An infinite checkered ladder of InAs, with a cell of 9.9 bohr and model ions

The chain runs along x with period a = 9.9 bohr, and each cell holds In at (0, 2.5, 0), (1/2, −2.5, 0) and As at (0, −2.5, 0), (1/2, 2.5, 0), given as (x/a, y, z) with y and z in bohr. The atoms are clamped model ions, with Z = 3, r_c = 1.1 for In, and Z = 5, r_c = 0.9 for As. They repel as point charges, and attract an electron by −Z[erf(2r/r_c + 2) + erf(2r/r_c − 2)]/2r. Electrons, N = 16 per cell, move in all of three-dimensional space with kinetic energy p²/2 and repulsion 1/r (atomic units). Bound the ground-state energy per cell, e, in the limit of long periodic supercells. Then do the same for a second geometry (alternating linear chain), with N = 8. That chain runs along x with period a = 9.4 bohr, and each cell holds In at (0, 0, 0) and As at (1/2, 0, 0), given as (x/a, y, z) with y and z in bohr.

Bounds are rounded outwards (lower ones down, upper ones up). Gaps, percentages and bounds on energy differences come from the printed numbers.

From below. Replace the repulsion by erf(r/s)/r with s = 1.8, which is smaller and has a positive Fourier transform. Its energy then lies above its tangent at any reference charge (Onsager). Neutralize each ion by Gaussian clouds ∝ exp(−r²/w²), with the charges In 3 (w = 2.5); As 5 (w = 1.8). The electrons become independent, and a cloud of charge q adds q erf(r/√(w² + s²))/r to its ion's potential, which makes it short-ranged:

r | 0.5 | 1 | 2 | 3 | 5
In | 0.72 | −0.13 | −0.52 | −0.17 | −0.013
As | 1.1 | −1.0 | −0.67 | −0.16 | −0.0055

The constants per cell are −N/(s√π) = −5.015 for the electrons' self-energy, −11.608 for the clouds', and 0.930 from the leftover repulsions Σqq′ erfc(d/√(w² + w′² + s²))/d between sites at distance d. They come from these pairs, at unrounded d:

pair | d | number per cell | energy
In–As | 4.950 | 4 | 0.603
In–As | 5.000 | 2 | 0.285
In–In | 7.036 | 2 | 0.031
As–As | 7.036 | 2 | 0.010
others | – | – | 0.0009

Neumann walls can only lower the levels, so cut space at a centred tube of cross-section 17 × 12. Outside it the potential exceeds −0.0074, so nothing there lies below the Fermi level, −0.101. Each screened ion's potential is negative from the walls on, so adding its mirror images lowers the potential inside and makes it periodic. Those bands are certified with 4551 cosine and plane waves, where a Schur complement for the others costs 0.0068, and on 14 k-points, where concavity in k costs 0.0041. With both allowances they sum to at least −4.228, and the occupied ones, with all but the farthest waves' part of that complement, are:

band | parity | near k = 0 | sampled range | electrons | energy
1 | even in z | −0.532 | −0.532 to −0.515 | 2 | −1.050
2 | even in z | −0.497 | −0.511 to −0.497 | 2 | −1.005
3 | even in z | −0.239 | −0.287 to −0.239 | 2 | −0.542
4 | even in z | −0.213 | −0.282 to −0.213 | 2 | −0.496
5 | even in z | −0.208 | −0.208 to −0.141 | 2 | −0.337
6 | even in z | −0.176 | −0.176 to −0.131 | 2 | −0.304
7 | odd in z | −0.147 | −0.147 to −0.121 | 2 | −0.273
8 | even in z | −0.119 | −0.119 to −0.018 | 0.57 | −0.064
9 | odd in z | −0.101 | −0.114 to −0.101 | 1.43 | −0.152
The energies total −4.223. Concavity, the farthest waves and rounding take off another 0.005.

From above. Take Bloch orbitals that vanish on the walls (3986 waves, periodic parts frozen around each of 5 k-points). Confining the electric field to the tube can only raise its energy (Thomson), which bounds the electrostatics by an Ewald sum over mirror images, whose cores only repel. The freezing damps exchange at separation r by no more than a factor 1 − (r/27)², and what lies beyond is negative and dropped.

trial state | kinetic | ions and Hartree ≤ | exchange ≤ | e ≤ | time
unpolarized | 5.442 | −17.648 | −3.806 | −16.01 | 6 s

The lower bound depends on the clouds as follows, each with its own s. The sums list the three constants in the order above, and gaps are relative to the trial state's exchange energy.

clouds | s | constants + bands | e ≥ | gap to −16.01, over 3.806 | time
points (w = 0) | 2.6 | −3.472 − 14.756 + 0.126 − 3.703 | −21.81 | 152% | 16 s
In 3 (w = 2.5); As 5 (w = 1.8) | 1.8 | −5.015 − 11.608 + 0.930 − 4.228 | −19.93 | 103% | 14 s

At fixed clouds, s trades two losses, measured here in the best trial state: the dropped repulsion erfc(r/s)/r, mirror images included, and the energy of the density's fluctuations about its mean.

s | dropped repulsion | fluctuations | constants + bands | e ≥
0.81 | 0.319 | 7.62 | −11.144 − 13.360 + 0.515 − 0.958 | −24.95
1.3 | 0.834 | 3.74 | −6.944 − 12.565 + 0.672 − 2.006 | −20.85
1.8 | 1.60 | 2.16 | −5.015 − 11.608 + 0.930 − 4.228 | −19.93
2.2 | 2.35 | 1.50 | −4.103 − 10.823 + 1.218 − 6.521 | −20.23
2.7 | 3.43 | 1.02 | −3.343 − 9.885 + 1.687 − 9.678 | −21.22

The walls can also be moved in. The spreads are the electrons' uncertified rms y and z.

tube | potential outside ≥ | e ≥ (Neumann) | spread | e ≤ (Dirichlet) | spread
12 × 7 | −0.34 | −21.81 | some at the floor | −15.30 | 2.74, 1.25
15 × 10 | −0.038 | −19.97 | 2.82, 1.50 | −15.94 | 2.86, 1.43
17 × 12 | −0.0074 | −19.93 | 2.79, 1.48 | −16.01 | 2.88, 1.48

So −19.93 ≤ e ≤ −16.01, a gap of 0.245 per electron. Per cell it is 103% of the trial exchange energy and 24% of the upper bound's size. Narrowing the tube to 12 × 7 costs 1.88 below and 0.71 above, and there the proved floor outside, which is not sharp, limits the Fermi level. At s = 1.8 the two losses make up 40.8% and 55.1% of the gap, and the band sum's allowances 0.3%, which leaves 3.8% for the rest.

The second chain. With s = 1.9 and the clouds In 1.6 (w = 2.2) + 1.4 (w = 3.2); As 2.8 (w = 1.7) + 2.2 (w = 1.8), the pair terms include 0.485 from 2 In–As at 4.700 and 0.002 from 1 In–In at 9.400. In a tube of 12 × 12, the floor outside is −0.0071 and the bands fill to −0.137:

band | parity | near k = 0 | sampled range | electrons | energy
1 | even in y, even in z | −0.544 | −0.544 to −0.538 | 2 | −1.082
2 | even in y, even in z | −0.252 | −0.325 to −0.252 | 2 | −0.587
3 | even in y, even in z | −0.182 | −0.182 to −0.004 | 0.8 | −0.130
4 | odd in y, even in z | −0.150 | −0.150 to −0.134 | 1.6 | −0.231
5 | even in y, odd in z | −0.150 | −0.150 to −0.134 | 1.6 | −0.231
The energies total −2.261. Concavity, the farthest waves and rounding take off another 0.003.

trial state | kinetic | ions and Hartree ≤ | exchange ≤ | e ≤ | time
unpolarized | 2.693 | −8.793 | −1.844 | −7.94 | 4 s

clouds | s | constants + bands | e ≥ | gap to −7.94, over 1.844 | time
points (w = 0) | 2.6 | −1.736 − 7.378 + 0.067 − 1.792 | −10.84 | 157% | 5 s
In 3 (w = 2.6); As 5 (w = 1.8) | 1.9 | −2.376 − 5.667 + 0.458 − 2.307 | −9.90 | 106% | 5 s
In 1.6 (w = 2.2) + 1.4 (w = 3.2); As 2.8 (w = 1.7) + 2.2 (w = 1.8) | 1.9 | −2.376 − 5.736 + 0.487 − 2.264 | −9.89 | 106% | 5 s

s | dropped repulsion | fluctuations | constants + bands | e ≥
0.85 | 0.169 | 3.61 | −5.310 − 6.731 + 0.307 − 0.520 | −12.26
1.3 | 0.397 | 1.92 | −3.472 − 6.340 + 0.365 − 0.998 | −10.45
1.9 | 0.830 | 1.02 | −2.376 − 5.736 + 0.487 − 2.264 | −9.89
2.4 | 1.27 | 0.673 | −1.881 − 5.236 + 0.630 − 3.649 | −10.14
2.8 | 1.65 | 0.506 | −1.612 − 4.861 + 0.767 − 4.827 | −10.54

tube | potential outside ≥ | e ≥ (Neumann) | spread | e ≤ (Dirichlet) | spread
7 × 7 | −0.20 | −10.28 | 1.51, 1.51 | −7.44 | 1.25, 1.25
10 × 10 | −0.028 | −9.92 | 1.50, 1.50 | −7.89 | 1.44, 1.44
12 × 12 | −0.0071 | −9.89 | 1.47, 1.47 | −7.94 | 1.50, 1.50

So −9.89 ≤ e ≤ −7.94, a gap of 0.244 per electron. Per formula unit (2 in the first cell and 1 in the second), the second energy minus the first lies between −1.89 and 2.03, though the upper bounds alone differ by 0.07.